A ground-state bootstrap for a spin-½ chain of period two with XIX, ZXZ, YY and Z terms

Each cell n ∈ ℤ has two spins ½, with Pauli matrices (Xₙ, Yₙ, Zₙ) and (X′ₙ, Y′ₙ, Z′ₙ), and

H = Σₙ [X′ₙX′ₙ₊₁ − 1.5 (ZₙX′ₙZₙ₊₁ + Z′ₙ) + 0.5 (YₙY′ₙ + Zₙ)].

Without a trial state, bound ⟨YₙY′ₙ⟩ and the energy per cell, e, in every translation-invariant ground state.

Bounds are rounded outwards (lower ones down, upper ones up). Widths and percentages come from the printed bounds.

A ground state is stationary and no local operator A can lower its energy, so ⟨[H, A]⟩ = 0 and ⟨A†[H, A]⟩ ≥ 0. For example,

[H, Xₙ] = 2i(0.5Yₙ − 0.5ZₙY′ₙ − 1.5Zₙ₋₁X′ₙ₋₁Yₙ − 1.5YₙX′ₙZₙ₊₁),
[H, Zₙ] = 2i(0.5XₙY′ₙ),
[H, X′ₙ] = 2i(−1.5Y′ₙ − 0.5YₙZ′ₙ),
[H, Z′ₙ] = 2i(0.5YₙX′ₙ − X′ₙ₋₁Y′ₙ − Y′ₙX′ₙ₊₁ + 1.5ZₙY′ₙZₙ₊₁).

A semidefinite program over locally translation-invariant density matrices on four spins (ordered 1, 1′, 2, …) gives only ⟨YₙY′ₙ⟩ ≥ −1. Each line adds one equation, or the real part of one inequality, rescaled and with its strings translated to the origin. It was picked for its gain and brevity, from up to 12 violated ones tried at that step. Its value at the previous optimum and the program's new bound follow. Any last steps that gained almost nothing are left out.
- A = X′₁ + iY′₁: ⟨6Z′₁ − Y₁Y′₁ − 4X′₁X′₂ + 3Z₁X′₁Z₂⟩ ≥ 6 (was 1.00), and now ⟨YₙY′ₙ⟩ ≥ −0.865.
- A = Y₁X′₁: ⟨Z′₁ + X₁X′₁ + 3Y₁Y′₁ − 3X₁Z₂ − 3Z₁X′₁X₂X′₂⟩ = 0 (was −4.49), and now ⟨YₙY′ₙ⟩ ≥ −0.758.
- A = Y₁: ⟨X₁ − 3X₁X′₁Z₂ − 3Z₁X′₁X₂⟩ = 0 (was −0.35), and now ⟨YₙY′ₙ⟩ ≥ −0.754.

Starting afresh from ⟨YₙY′ₙ⟩ ≤ 1:
- A = Z₁: ⟨Y₁Y′₁⟩ ≤ 0 (was 1.00), and now ⟨YₙY′ₙ⟩ ≤ 0.001.

Starting afresh from e ≤ 3.376:
- A = 2X′₁ + 2iY′₁ − Z′₁: ⟨22X′₁ + 24Z′₁ − 5Y₁Y′₁ − 12Z₁Z₂ − 20X′₁X′₂ − 4X′₁Z′₂ − 4Z′₁X′₂ + 15Z₁X′₁Z₂ + 6Z₁Z′₁Z₂⟩ ≥ 24 (was −74.09), and now e ≤ 0.230.
- A = 2X′₁ + 2iY′₁ + Z′₁: ⟨22X′₁ − 24Z′₁ + 5Y₁Y′₁ − 12Z₁Z₂ + 20X′₁X′₂ − 4X′₁Z′₂ − 4Z′₁X′₂ − 15Z₁X′₁Z₂ + 6Z₁Z′₁Z₂⟩ ≤ −24 (was 24.13), and now e ≤ −0.891.
- A = 2X₁ − iY₁ − Z₁: ⟨2X₁ + 5Z₁ + 5Y₁Y′₁ − 12Z₁X′₁ − 12X′₁Z₂ − 6X₁X′₁Z₂ − 6Z₁X′₁X₂ − 30Z₁X′₁Z₂⟩ ≤ −4 (was 11.72), and now e ≤ −1.017.

The state may be averaged over complex conjugation and over the Pauli strings that commute with H, which settles many equations. With the remaining ones that fit the window (for single strings A within it), and the inequalities of all A on k adjacent spins, the bounds are as follows. Widths are those of e, relative to the estimate |e| ≈ 2.86235 from the trial state below.

spins | k | equations | ⟨YₙY′ₙ⟩ | e | width / |e| | time
4 | 1 | 6 | −0.735 to 0.001 | −3.023 to −1.213 | 63% | 0.08 s
5 | 2 | 30 | −0.595 to −0.140 | −2.9222 to −1.660 | 44% | 1 s

A matrix-product state of bond dimension 32 has ⟨YₙY′ₙ⟩ = −0.1781 and proves e ≤ −2.86235. On five spins:

conditions | ⟨YₙY′ₙ⟩
equations only | −0.914 to 0.904
equations, k = 1 | −0.661 to 0.001
equations, k = 2 | −0.595 to −0.140
e ≤ −2.86235 only | −0.503 to −0.084
equations, k = 2, e ≤ −2.86235 | −0.446 to −0.141

On five spins positivity alone gives e ≥ −2.9340, and commutators raise that to −2.9222, closing about 16% of its gap to −2.86235. Without a trial state, the best bounds are −0.595 ≤ ⟨YₙY′ₙ⟩ ≤ −0.140 and −2.9222 ≤ e ≤ −1.660. They come from the first table's row for five spins. The programs' certificates are not printed.